Ground state of 5 logarithmic charges on the real line beside 1 fixed charge

5 classical unit charges move on the real line, with the pair energy −ln|x − x′|. Each also has the energy U(x) = x²/2 − (1/2)x − ln|x|, from a displaced harmonic trap and a charge 1 fixed at 0. Find the lowest energy E₀, and how many charges lie on each side of 0.

Bounds, including the cost of any other n, are rounded outwards (lower ones down, upper ones up). Gaps come from the printed bounds.

With the order fixed, and the number n of charges left of 0, every term is convex, so the energy lies above its tangent plane and a stationary point is that sector's minimum. Following Stieltjes, let y = Π(x − x_i). The force on x_i from the other mobile charges is y″/(2y′), and must equal U′ = x − 1/2 − 1/x. So xy″ + (−2x² + x + 2)y′ vanishes at all 5 zeros of y, and is a multiple of y. The leading power fixes the factor as −10x + λ, with λ still free.

Moving −10xy to the left leaves a tridiagonal eigenvalue problem for λ:
1 ↦ 10x
x ↦ 8x² + x + 2
x² ↦ 6x³ + 2x² + 6x
x³ ↦ 4x⁴ + 3x³ + 12x²
x⁴ ↦ 2x⁵ + 4x⁴ + 20x³
x⁵ ↦ 5x⁵ + 30x⁴
The leading minors of λ minus this matrix, by the three-term recursion, are
λ
λ² − λ − 20
λ³ − 3λ² − 66λ + 40
λ⁴ − 6λ³ − 129λ² + 310λ + 1320
λ⁵ − 10λ⁴ − 185λ³ + 1066λ² + 5360λ − 8480
λ⁶ − 15λ⁵ − 195λ⁴ + 2351λ³ + 7770λ² − 53880λ − 36800

The last has 6 real roots. Each gives a y with a different n, as isolating its zeros in interval arithmetic shows, so every sector is covered. Σx and E use the unrounded zeros.
λ | Σx | zeros | n | E, at least
−11.57 | 8.285 | 0.308, 0.866, 1.546, 2.321, 3.243 | 0 | 1.8404
−5.752 | 5.376 | −1.513, 0.519, 1.252, 2.077, 3.041 | 1 | −1.6010
−0.636 | 2.818 | −1.872, −0.867, 0.907, 1.815, 2.835 | 2 | −2.558111
4.602 | 0.199 | −2.142, −1.22, −0.479, 1.46, 2.581 | 3 | −1.2791
10.684 | −2.842 | −2.394, −1.522, −0.825, −0.285, 2.184 | 4 | 2.4523
17.672 | −6.336 | −2.635, −1.799, −1.129, −0.585, −0.189 | 5 | 9.0940
Each sector attains its E, so −2.558111 ≤ E₀ ≤ −2.558110, with n = 2. Any other n costs at least 0.95 more. For n = 2, y ≈ x⁵ − 2.818x⁴ − 4.233x³ + 11.96x² + 2.409x − 7.570.

Cluster bounds, for comparison. Averaging over all subsets of m charges, E is 20/(m(m − 1)) times the mean energy of a subset in the weaker field tU, with t = (m − 1)/4. The same equation gives a subset's minimum. The last column is the gap per pair, relative to the unit coupling.
m | t | best positions | minimum | factor | lower bound | gap
2 | 1/4 | −1.374, 2.118 | −0.81380 | 10 | −8.138 | 56%
3 | 1/2 | −1.47, 1.025, 2.622 | −1.50104 | 10/3 | −5.004 | 24%
4 | 3/4 | −1.896, −0.742, 1.306, 2.605 | −1.91062 | 5/3 | −3.185 | 6.3%